Which occupied and virtual blocks of T1 and T2 matter: two B–H σ bonds and one B–O π bond of the molecule BH₄NO (SMILES BON)

The molecule BH₄NO (SMILES BON). Bond lengths in Å: B–O 1.32; B–H4 1.18; B–H5 1.17. We keep 6 electrons in 6 localized RHF/cc-pVDZ orbitals, and freeze the other 18. Filled in the mean field: 1 = σ(B–H4), 2 = σ(B–H5), 3 = π(B–O). Empty: 4 = π*(B–O), 5 = σ*(B–H4), 6 = σ*(B–H5).

H = Σ h_pq E_pq + ½ Σ (pq|rs)(E_pq E_rs − δ_qr E_ps), where E_pq = a_p†a_q + b_p†b_q, and a and b annihilate up and down electrons. Our bounds are for this finite model, defined by these rounded integrals, with h_pq = h_qp, (pq|rs) = (qp|rs) = (rs|pq) and all others zero. Repulsion integrals under 8 were replaced by their mean field. All energies are in millihartree.
h11 = −2418, h22 = −2429, h33 = −2374, h44 = −2060, h55 = −1682, h66 = −1672, h12 = −73, h13 = 2, h15 = −171, h16 = −8, h23 = −3, h25 = −6, h26 = −167, h34 = −20, h45 = −1, h56 = −20
(11|11) = 641, (11|22) = 324, (11|33) = 277, (11|44) = 397, (11|55) = 587, (11|66) = 360, (22|22) = 643, (22|33) = 287, (22|44) = 399, (22|55) = 360, (22|66) = 591, (33|33) = 694, (33|44) = 408, (33|55) = 308, (33|66) = 310, (44|44) = 469, (44|55) = 415, (44|66) = 416, (55|55) = 586, (55|66) = 391, (66|66) = 592
(12|12) = 8, (14|14) = 32, (15|15) = 133, (16|16) = 19, (24|24) = 32, (25|25) = 18, (26|26) = 134, (34|34) = 80, (45|45) = 29, (46|46) = 28, (56|56) = 22
(11|15) = −48, (11|16) = −13, (11|25) = 29, (11|26) = 68, (11|34) = 44, (22|15) = 66, (22|16) = 31, (22|25) = −11, (22|26) = −48, (22|34) = 42, (22|56) = 8, (33|15) = 48, (33|16) = −15, (33|25) = −16, (33|26) = 44, (33|34) = −135, (33|56) = −36, (44|12) = 11, (44|15) = 73, (44|26) = 72, (44|34) = 20, (44|56) = −9, (55|15) = −37, (55|16) = −10, (55|25) = 20, (55|26) = 73, (55|34) = 40, (66|15) = 73, (66|16) = 22, (66|25) = −9, (66|26) = −39, (66|34) = 41
(12|15) = 9, (12|16) = 9, (12|25) = 9, (12|26) = 10, (12|56) = 9, (13|14) = 9, (13|45) = 8, (14|24) = 16, (14|35) = 8, (14|45) = 27, (14|46) = 15, (15|26) = 21, (15|34) = 11, (15|56) = −10, (16|25) = 8, (16|56) = 16, (23|24) = 9, (23|46) = 8, (24|36) = 8, (24|45) = 15, (24|46) = 26, (25|26) = 8, (25|56) = 15, (26|34) = 12, (26|56) = −9, (34|56) = 8, (35|45) = 8, (36|46) = 8, (45|46) = 14

We want the energy E of the lowest singlet to within 0.07, using only some blocks of the three-index conditions. A block takes each factor from one class of the mean field's orbitals: occupied (o), {1,2,3}; virtual (v), {4,5,6}. The variational 2-RDM (two-electron reduced density matrix) lower bound, or bootstrap, is a semidefinite program. Its unknowns are the one- and two-body moments (expectation values), and it minimizes ⟨H⟩ under conditions that the true state meets. The moments that it finds, the minimizer, need not be those of any state. They can be taken real, and averaged over spin rotations. We start with the sum rules ⟨N⟩ = 6, ⟨E_pq N⟩ = 6⟨E_pq⟩ and ⟨S²⟩ = 0, and with ⟨O†O⟩ ≥ 0 for every O that removes two electrons (the P condition), adds two (Q) or moves one (G). At each step we try further conditions, shortlist them, and from that list keep the cheapest that meets the target, or else the cheapest that gains at least half as much as the best. A new block can be a matrix of its own, or share one with other blocks, which adds the entries between them. If it joins the last matrix that we kept, we count only the rise in cost.

For orbital 1, say, α1 = a1†a1, β1 = b1†b1, α1′ = 1 − α1, n1 = E11, m1 = 2 − n1, and z1 and d1 project on zero and double occupation. A configuration lists the number of electrons in each orbital. The upper bound comes from a trial state, here the lowest singlet eigenvector, at −8958.859. Its main configurations, with their weights rounded down, are 222000 97.8%, 202002 0.62%, 022020 0.61%, 220200 0.51%, 221100 0.11%, 202200 0.05%. Numbers are computed in floating point unless they are called proved. Proved bounds are rounded outwards. Unproved energies and gains can be off by 1 in their last digit, as we round them so that they add up. Working uses the printed numbers, an expectation value given without working uses the unrounded moments, and a 0 may be a small number rounded.

Step 1. P, Q and G give −8961.762, which leaves a gap of 2.903. We show a few of the moments, rounded, in units of 10⁻⁴. We mostly pick ones that differ a lot from the trial state's, or that a test below depends on.
moment | meaning | trial state | minimizer
d4 | π*(B–O) doubly occupied | 68 | 86
m1m2 | holes in σ(B–H4) times holes in σ(B–H5) | 11 | 85
m1n4 | holes in σ(B–H4) times electrons in π*(B–O) | 37 | 100
n4n6 | electrons in π*(B–O) times electrons in σ*(B–H5) | 6 | 66
E51² | a pair from σ(B–H4) to σ*(B–H4) | −1575 | −1664
E31E54 | electrons from σ(B–H4) to π(B–O) and from π*(B–O) to σ*(B–H4) | −58 | −109
E32E64 | electrons from σ(B–H5) to π(B–O) and from π*(B–O) to σ*(B–H5) | −60 | −116
Against the trial state, the minimizer changes the terms of H that move no electrons by +3.97. Among the others, it saves most on moving a pair from σ(B–H4) to σ*(B–H4) (−1.18), then a pair from σ(B–H5) to σ*(B–H5) (−1.06), then a pair from π(B–O) to π*(B–O) (−0.87).
With K = n4 + n5 + n6 electrons excited, ⟨K(K − 1)⟩/⟨K⟩ would be 1 for double excitations alone. It is 1.00 in the trial state and 1.62 in the minimizer, whose excitations come in larger bunches.

To find the numbered tests, we scan thousands of simple three-index inequalities at the minimizer, and pick a few that it breaks, favouring short ones with a large estimated gain.

Erdahl's T2 condition is ⟨O†O + OO†⟩ ≥ 0 for any sum O of products of a creator followed by two annihilators. The three-body terms cancel.
(1) This tests the amplitude for moving two electrons from σ(B–H5) and π*(B–O) to π(B–O) and σ*(B–H5) with the T2 operators u = b4†a3a4, v = b6†a3a6 and w = b6†a2a4, writing (u,v) for ⟨u†v + vu†⟩.
(u,u) = ⟨α3α4β4′ + α3′α4′β4⟩ = ⟨α4 − α3′α4 + α3′β4 − α4β4⟩ = 94 − 79 + 71 − 86 = 0
(v,v) = ⟨α3α6β6′ + α3′α6′β6⟩ = ⟨α6 − α3′α6 + α3′β6 − α6β6⟩ = 76 − 10 + 9 − 74 = 1
(w,w) = ⟨α2α4β6′ + α2′α4′β6⟩ = ⟨α4 − α2′α4 + α2′β6 − α4β6⟩ = 94 − 23 + 75 − 16 = 130
(u,v) = ⟨−a4†b6†b4a6⟩ = 0
(u,w) = ⟨−a3†b6†b4a2⟩ = 31
(v,w) = ⟨a3†a6†a4a2⟩ = −26
For O = 4u − 3v − w, (O,O) = 16(0) + 9(1) + 130 − 24(0) − 8(31) + 6(−26) = −265, which is impossible. The trial state gives 56.

T1 is like T2, but for products of three annihilators.
(2) This tests the amplitude for moving two electrons from σ(B–H4) and π*(B–O) to π(B–O) and σ*(B–H4) with the T1 operators u = a1b4a5, v = a1a4b5 and w = a3a5b5.
(u,u) = ⟨α1β4α5 + α1′β4′α5′⟩ = ⟨α1′ − α1′β4 − α1′α5 + β4α5⟩ = 80 − 25 − 74 + 16 = −3, which is already impossible
(v,v) = ⟨α1α4β5 + α1′α4′β5′⟩ = ⟨α1′ − α1′α4 − α1′β5 + α4β5⟩ = 80 − 25 − 74 + 16 = −3, which is already impossible
(w,w) = ⟨α3α5β5 + α3′α5′β5′⟩ = ⟨α3′ − α3′α5 − α3′β5 + α5β5⟩ = 82 − 11 − 9 + 73 = 135
(u,v) = ⟨−a4†b5†b4a5⟩ = 0
(u,w) = ⟨−a3†b5†b4a1⟩ = 30
(v,w) = ⟨a3†a5†a4a1⟩ = −25
For O = 3u − 2v − w, (O,O) = 9(−3) + 4(−3) + 135 − 12(0) − 6(30) + 4(−25) = −184, which is impossible. The trial state gives 36.

A condition's cost is its number of Lagrange multipliers: one for an equation or inequality, and r(r + 1)/2 for each spin block with r rows, which makes 2034 for P, Q and G. Its least eigenvalue is that of its matrix at the current minimizer, in the moments' units, with a row for each distinct product of operators. Its gain is the rise in the bound when we add it and solve again.
condition | cost | least eigenvalue | gain
T1 on ooo | 37 | 9796 | 0.000
T1 on oov | 423 | −17 | 1.152
T1 on ovv | 423 | −16 | 1.022
T1 on vvv | 37 | 9796 | 0.000
T2 on o†oo | 423 | −13 | 0.217
T2 on o†ov | 1863 | −19 | 1.268
T2 on o†vv | 423 | 9793 | 0.000
T2 on v†oo | 423 | 9791 | 0.000
T2 on v†ov | 1863 | −18 | 1.180
T2 on v†vv | 423 | −2.7 | 0.018
We keep T1 on oov, and the gap falls to 1.751.

Step 2. The unit is now 10⁻⁵.
moment | meaning | trial state | minimizer
d6 | σ*(B–H5) doubly occupied | 640 | 694
m1m2 | holes in σ(B–H4) times holes in σ(B–H5) | 109 | 1195
m1n4 | holes in σ(B–H4) times electrons in π*(B–O) | 366 | 1310
n4n5 | electrons in π*(B–O) times electrons in σ*(B–H4) | 56 | 858
E51² | a pair from σ(B–H4) to σ*(B–H4) | −15750 | −16383
⟨K(K − 1)⟩/⟨K⟩ is 1.79, against 1.00 in the trial state.

(3) This tests the amplitude for moving two electrons from σ(B–H5) and π*(B–O) to π(B–O) and σ*(B–H5) with the T2 operators u = b6†a3a6, v = b5†a3a5 and w = b6†a2a4.
(u,u) = ⟨α3α6β6′ + α3′α6′β6⟩ = ⟨α6 − α3′α6 + α3′β6 − α6β6⟩ = 737 − 106 + 100 − 694 = 37
(v,v) = ⟨α3α5β5′ + α3′α5′β5⟩ = ⟨α5 − α3′α5 + α3′β5 − α5β5⟩ = 735 − 117 + 106 − 692 = 32
(w,w) = ⟨α2α4β6′ + α2′α4′β6⟩ = ⟨α4 − α2′α4 + α2′β6 − α4β6⟩ = 925 − 333 + 723 − 203 = 1112
(u,v) = ⟨−a5†b6†b5a6⟩ = −38
(u,w) = ⟨a3†a6†a4a2⟩ = −196
(v,w) = 0
For O = 7u + 5v + w, (O,O) = 49(37) + 25(32) + 1112 + 70(−38) + 14(−196) + 10(0) = −1679, which is impossible. The trial state gives 866.

(4) This tests the amplitude for moving two electrons from σ(B–H4) and π*(B–O) to π(B–O) and σ*(B–H4) with the T1 operators u = a1a4b5, v = a1b2a4 and w = a3a5b5.
(u,u) = ⟨α1α4β5 + α1′α4′β5′⟩ = ⟨α1′ − α1′α4 − α1′β5 + α4β5⟩ = 848 − 335 − 718 + 214 = 9
(v,v) = ⟨α1β2α4 + α1′β2′α4′⟩ = ⟨α4 + α1′β2′ − α1′α4 − β2′α4⟩ = 925 + 306 − 335 − 317 = 579
(w,w) = ⟨α3α5β5 + α3′α5′β5′⟩ = ⟨α3′ − α3′α5 − α3′β5 + α5β5⟩ = 684 − 117 − 106 + 692 = 1153
(u,v) = ⟨b5†b2α1′ − b5†b2α4⟩ = 65 − (−98) = 163
(u,w) = ⟨a3†a5†a4a1⟩ = −182
(v,w) = 0
For O = 5u − v + w, (O,O) = 25(9) + 579 + 1153 − 10(163) + 10(−182) − 2(0) = −1493, which is impossible. The trial state gives 1199.

From here on we list a block on its own only if its least eigenvalue is negative, and among the six lowest for single blocks. We try only a few shared matrices: up to five that add a block to the last matrix that we kept and, from step 3, up to two that pair new blocks of the other type, T1 or T2. Where there are more to choose from, we compare their least eigenvalues, and favour low ones. We solve with 12 conditions, and list 7.
condition | cost | least eigenvalue | gain
T1 on ovv | 423 | −60 | 0.175
T2 on o†oo | 423 | −42 | 0.090
T2 on o†ov | 1863 | −114 | 0.346
T2 on v†ov | 1863 | −73 | 0.353
T1 on oov and ooo in one matrix | 262 | −7.4 | 0.033
T1 on oov and ovv in one matrix | 1233 | −177 | 0.808
T1 on oov and vvv in one matrix | 262 | −110 | 0.615
We keep T1 on oov and vvv in one matrix, and the gap falls to 1.136.

Step 3.
moment | meaning | trial state | minimizer
z1 | σ(B–H4) empty | 686 | 756
m1m2 | holes in σ(B–H4) times holes in σ(B–H5) | 109 | 894
m2n4 | holes in σ(B–H5) times electrons in π*(B–O) | 378 | 1108
n4n5 | electrons in π*(B–O) times electrons in σ*(B–H4) | 56 | 712
E21 | an electron from σ(B–H4) to σ(B–H5) | −68 | 156
⟨K(K − 1)⟩/⟨K⟩ is 1.68, against 1.00 in the trial state.

(5) This tests the amplitude for moving an electron from σ(B–H4) to σ(B–H5) with the T2 operators u = b1†a1a2 and v = b2†a1a2.
(u,u) = ⟨α1β1′α2 + α1′β1α2′⟩ = ⟨β1′ − α1′β1′ + α1′α2′ − β1′α2′⟩ = 826 − 756 + 215 − 232 = 53
(v,v) = ⟨α1α2β2′ + α1′α2′β2⟩ = ⟨β2′ + α1′α2′ − α1′β2′ − α2′β2′⟩ = 854 + 215 − 232 − 777 = 60
(u,v) = ⟨−b2†b1 + b2†b1α1′ + b2†b1α2′⟩ = −78 + (−15) + (−28) = −121
For O = u + v, (O,O) = 53 + 60 + 2(−121) = −129, which is impossible. The trial state gives 46.

(6) This tests the amplitude for moving two electrons from σ(B–H5) and π*(B–O) to π(B–O) and σ*(B–H5) with the T1 operators u = a2a4b6, v = b1a2a4 and w = a3a6b6.
(u,u) = ⟨α2α4β6 + α2′α4′β6′⟩ = ⟨α2′ − α2′α4 − α2′β6 + α4β6⟩ = 854 − 295 − 695 + 165 = 29
(v,v) = ⟨β1α2α4 + β1′α2′α4′⟩ = ⟨α4 + β1′α2′ − β1′α4 − α2′α4⟩ = 945 + 232 − 265 − 295 = 617
(w,w) = ⟨α3α6β6 + α3′α6′β6′⟩ = ⟨α3′ − α3′α6 − α3′β6 + α6β6⟩ = 706 − 114 − 108 + 670 = 1154
(u,v) = ⟨−b6†b1α2′ + b6†b1α4⟩ = −73 + (−121) = −194
(u,w) = ⟨a3†a6†a4a2⟩ = −198
(v,w) = 0
For O = 5u + v + w, (O,O) = 25(29) + 617 + 1154 + 10(−194) + 10(−198) + 2(0) = −1424, which is impossible. The trial state gives 1328.

We solve with 12 conditions, and list 8.
condition | cost | least eigenvalue | gain
T1 on ovv | 423 | −60 | 0.095
T2 on o†oo | 423 | −64 | 0.098
T2 on o†ov | 1863 | −95 | 0.213
T2 on v†ov | 1863 | −64 | 0.153
T1 on oov, vvv and ooo in one matrix | 327 | −18 | 0.064
T1 on oov, vvv and ovv in one matrix | 1458 | −185 | 0.654
T2 on v†ov and v†vv in one matrix | 3987 | −189 | 0.308
T2 on o†oo and o†ov in one matrix | 3987 | −189 | 0.440
We keep T1 on oov, vvv and ovv in one matrix, and the gap falls to 0.482.

Step 4.
moment | meaning | trial state | minimizer
z2 | σ(B–H5) empty | 708 | 742
m1m2 | holes in σ(B–H4) times holes in σ(B–H5) | 109 | 447
n4n5 | electrons in π*(B–O) times electrons in σ*(B–H4) | 56 | 422
E21 | an electron from σ(B–H4) to σ(B–H5) | −68 | 53
E43² | a pair from π(B–O) to π*(B–O) | −14411 | −14640
Against the trial state, the minimizer changes the terms of H that move no electrons by +1.04. Among the others, it saves most on moving an electron from σ(B–H4) to σ(B–H5) (−0.19), then a pair from π(B–O) to π*(B–O) (−0.18), then a pair from σ(B–H5) to π*(B–O) (−0.15).
⟨K(K − 1)⟩/⟨K⟩ is 1.29, against 1.00 in the trial state.

(7) This tests the amplitude for moving an electron from σ(B–H4) to σ(B–H5) with the T2 operators u = b1†a1a2, v = b2†a1a2 and w = b1†a2a6.
(u,u) = ⟨α1β1′α2 + α1′β1α2′⟩ = ⟨β1′ − α1′β1′ + α1′α2′ − β1′α2′⟩ = 771 − 716 + 98 − 125 = 28
(v,v) = ⟨α1α2β2′ + α1′α2′β2⟩ = ⟨β2′ + α1′α2′ − α1′β2′ − α2′β2′⟩ = 800 + 98 − 125 − 742 = 31
(w,w) = ⟨β1′α2α6 + β1α2′α6′⟩ = ⟨α2′ − β1′α2′ + β1′α6 − α2′α6⟩ = 800 − 125 + 74 − 674 = 75
(u,v) = ⟨−b2†b1 + b2†b1α1′ + b2†b1α2′⟩ = −26 + (−2) + (−13) = −41
(u,w) = ⟨−a6†a1β1′ + a6†a1α2′⟩ = −(−1) + 22 = 23
(v,w) = ⟨a6†b2†b1a1⟩ = 5
For O = 3u + 3v − w, (O,O) = 9(28) + 9(31) + 75 + 18(−41) − 6(23) − 6(5) = −300, which is impossible. The trial state gives 454.

We solve with 10 conditions, and list 7.
condition | cost | least eigenvalue | gain
T2 on o†oo | 423 | −13 | 0.007
T2 on o†ov | 1863 | −35 | 0.062
T2 on v†ov | 1863 | −12 | 0.030
T2 on v†vv | 423 | −2.1 | 0.001
T1 on oov, vvv, ovv and ooo in one matrix | 552 | −37 | 0.099
T2 on o†ov and v†vv in one matrix | 3987 | −41 | 0.097
T2 on o†ov and v†oo in one matrix | 3987 | −37 | 0.081
The last addition has cut the gain of T2 on o†oo from 0.098 to 0.007. We keep T1 on oov, vvv, ovv and ooo in one matrix, and the gap falls to 0.383.

Step 5. The unit is now 10⁻⁴.
moment | meaning | trial state | minimizer
z2 | σ(B–H5) empty | 71 | 73
m1m2 | holes in σ(B–H4) times holes in σ(B–H5) | 11 | 44
n4n5 | electrons in π*(B–O) times electrons in σ*(B–H4) | 6 | 34
E21 | an electron from σ(B–H4) to σ(B–H5) | −7 | 3
E43² | a pair from π(B–O) to π*(B–O) | −1441 | −1457
⟨K(K − 1)⟩/⟨K⟩ is 1.24, against 1.00 in the trial state.

(8) This tests the amplitude for moving an electron from σ(B–H4) to σ(B–H5) with the T2 operators u = b1†a1a2, v = b2†a1a2 and w = b2†a1a5.
(u,u) = ⟨α1β1′α2 + α1′β1α2′⟩ = ⟨β1′ − α1′β1′ + α1′α2′ − β1′α2′⟩ = 77 − 71 + 9 − 13 = 2
(v,v) = ⟨α1α2β2′ + α1′α2′β2⟩ = ⟨β2′ + α1′α2′ − α1′β2′ − α2′β2′⟩ = 80 + 9 − 13 − 73 = 3
(w,w) = ⟨α1β2′α5 + α1′β2α5′⟩ = ⟨α1′ − α1′β2′ − α1′α5 + β2′α5⟩ = 77 − 13 − 66 + 8 = 6
(u,v) = ⟨−b2†b1 + b2†b1α1′ + b2†b1α2′⟩ = −1 + 0 + (−2) = −3
(u,w) = ⟨−a5†b1†b2a2⟩ = 0
(v,w) = ⟨−a5†a2α1′ + a5†a2β2′⟩ = −2 + (−1) = −3
For O = 3u + 3v + w, (O,O) = 9(2) + 9(3) + 6 + 18(−3) + 6(0) + 6(−3) = −21, which is impossible. The trial state gives 46.

We solve with 8 conditions, and list 6.
condition | cost | least eigenvalue | gain
T2 on o†oo | 423 | −0.80 | 0.003
T2 on o†ov | 1863 | −2.7 | 0.044
T2 on v†ov | 1863 | −0.83 | 0.022
T2 on v†vv | 423 | −0.05 | 0.000
T2 on o†ov and v†vv in one matrix | 3987 | −3.2 | 0.069
T2 on o†ov and v†oo in one matrix | 3987 | −2.9 | 0.061
We keep T2 on o†ov, and the gap falls to 0.339.

Step 6.
moment | meaning | trial state | minimizer
m1m2 | holes in σ(B–H4) times holes in σ(B–H5) | 11 | 36
m1n4 | holes in σ(B–H4) times electrons in π*(B–O) | 37 | 65
n4n5 | electrons in π*(B–O) times electrons in σ*(B–H4) | 6 | 30
E43² | a pair from π(B–O) to π*(B–O) | −1441 | −1453
E42E63 | electrons from σ(B–H5) to π*(B–O) and from π(B–O) to σ*(B–H5) | −175 | −207
⟨K(K − 1)⟩/⟨K⟩ is 1.20, against 1.00 in the trial state.

We solve with 10 conditions, and list 6.
condition | cost | least eigenvalue | gain
T2 on v†ov | 1863 | −0.24 | 0.004
T2 on o†ov and o†oo in one matrix | 2124 | −0.95 | 0.013
T2 on o†ov and o†vv in one matrix | 2124 | −0.45 | 0.023
T2 on o†ov and v†oo in one matrix | 2124 | −0.36 | 0.017
T2 on o†ov and v†ov in one matrix | 5508 | −1.2 | 0.070
T2 on o†ov and v†vv in one matrix | 2124 | −0.49 | 0.025
We keep T2 on o†ov and v†ov in one matrix, and the gap falls to 0.269.

Step 7.
moment | meaning | trial state | minimizer
m1m2 | holes in σ(B–H4) times holes in σ(B–H5) | 11 | 32
m1n4 | holes in σ(B–H4) times electrons in π*(B–O) | 37 | 61
n4n5 | electrons in π*(B–O) times electrons in σ*(B–H4) | 6 | 27
E65 | an electron from σ*(B–H4) to σ*(B–H5) | 17 | 21
E51² | a pair from σ(B–H4) to σ*(B–H4) | −1575 | −1585
Against the trial state, the minimizer changes the terms of H that move no electrons by +0.642. Among the others, it saves most on moving a pair from σ(B–H4) to σ*(B–H4) (−0.138), then an electron from σ*(B–H4) to σ*(B–H5) (−0.086), then a pair from σ(B–H5) to σ*(B–H5) (−0.079).
⟨K(K − 1)⟩/⟨K⟩ is 1.20, against 1.00 in the trial state.

We solve with 8 conditions, and list 4.
condition | cost | least eigenvalue | gain
T2 on o†ov, v†ov and o†oo in one matrix | 3825 | −0.70 | 0.039
T2 on o†ov, v†ov and o†vv in one matrix | 3825 | −1.4 | 0.100
T2 on o†ov, v†ov and v†oo in one matrix | 3825 | −0.52 | 0.046
T2 on o†ov, v†ov and v†vv in one matrix | 3825 | −0.63 | 0.053
We keep T2 on o†ov, v†ov and o†vv in one matrix, and the gap falls to 0.169.

We stop here, at our limit of seven steps.

T2′ extends T2 by letting each of its two squares add its own single annihilators, on any of the same orbitals, to O.
These seven additions cost 13891, and fall short of the target. Leaving out each matrix in turn would lose 0.206 and 0.214. For comparison, P, Q and G would leave 0.383 with all of T1 at a cost of 2695, or 0.017 with all of T2′ at a cost of 30201.

For the conditions that we kept, the Lagrange multipliers write H as a constant plus terms with nonnegative expectation values (a sum-of-squares certificate, too long to print). Rounding them and the trial state, checking in exact arithmetic and rounding the result outwards proves −8959.028 ≤ E ≤ −8958.858.
Evaluating the certificate in the trial state shows where the remaining gap is, rounded so as to add up: 0.009 in P, 0.018 in Q, 0.035 in G, 0.044 in T1 on oov, vvv, ovv and ooo in one matrix and 0.063 in T2 on o†ov, v†ov and o†vv in one matrix.